Effective mass along ∇x from the ground state's density, in a centred rectangular lattice with plane group c2mm

In the infinite continuum, H = −∇² + (∇²√ρ)/√ρ has ground state √ρ, where

ρ = 1 − 0.6 C₁
C₁ = cos x cos y

The coordinates are the phases of the reciprocal basis vectors, in which ∇² = ∂x² + 0.75∂y². For small k along ∇x the lowest band is φ|k|². Bound φ = m/m*, which is also a mean-field condensate's superfluid fraction at this density.

Bounds are rounded outwards (lower ones down, upper ones up). Percentages come from the printed numbers.

For periodic u, the state √ρ exp(iκ(x + u)) has energy κ²J, where J = ⟨ρ|∇(x + u)|²⟩ is a mean over the cell. The best u is exact to order κ², so φ = min J. Term by term, 0.4 ≤ ρ ≤ 1.6, so φ ≥ 0.4. By Cauchy–Schwarz, any conserved current also gives a lower bound. A uniform one gives φ ≥ 1/⟨1/ρ⟩ ≥ 0.89, and straight streamlines (Leggett) the mean of each line's harmonic mean, φ ≥ 0.90. At fixed x, ρ averages to 1, so no u(x) improves on φ ≤ 1.

Any u has a residual r = ∇·ρ∇(x + u), and correcting it would lower J by exactly ⟨r (−∇·ρ∇)⁻¹ r⟩. Replacing ρ there by its extremes puts the minimum between J − R/0.4 and J − R/1.6, where R = ⟨r (−∇²)⁻¹ r⟩. These three waves are needed, with −∇²f = tf:

wave | t | mean square
f₁ = sin x cos y | 1.75 | 1/4
f₂ = sin 2x | 4 | 1/2
f₃ = sin 2x cos 2y | 7 | 1/4

∇x·∇C₁ = −f₁. So u = 0 has r = 0.6 f₁ and R = 0.6²×(1/4)/1.75 ≈ 0.05143, giving 0.871 ≤ φ ≤ 0.968, which gains nothing from below. Next vary u in f₁.

−∇·(C₁∇f₁) = (1/2) f₂ + (7/8) f₃

With coefficient c₁, J = 1 − 0.3 c₁ + 0.4375 c₁². Near its minimum, u = 0.34 f₁ has J ≈ 0.94858 and
r = 0.005 f₁ + 0.102 f₂ + 0.1785 f₃.
Then R ≈ 0.00244 (53.3% from f₂, 46.6% from f₃ and the rest from f₁), so 0.9424 ≤ φ ≤ 0.9471. The best u has the symmetry of ∇x·∇ρ, and all such waves up to a cutoff give:

symmetrized waves in u | J ≤ | φ ≥ | φ ≤ | width/(1 − φ) | time
1 with t ≤ 1.75 | 0.9486 | 0.9423 | 0.9471 | 8.8% | 0.6 ms
3 with t ≤ 7 | 0.94597 | 0.94543 | 0.94584 | 0.76% | 0.6 ms
8 with t ≤ 16 | 0.945726 | 0.945698 | 0.945719 | 0.039% | 0.5 ms
18 with t ≤ 39 | 0.94571223 | 0.94571206 | 0.94571219 | 0.00024% | 0.5 ms

So 1.05740415 ≤ m*/m ≤ 1.05740431. Second order in ρ − 1 gives 1 − 0.05143, which is provably too high, by about 5.3% of 1 − φ. Along ∇y, φ lies in [0.9595, 0.9596], so that direction is lighter.

Changing the modulation gives:

ρ | second order | certified φ
1 − 0.3 C₁ | 0.9871 | [0.9869, 0.9870]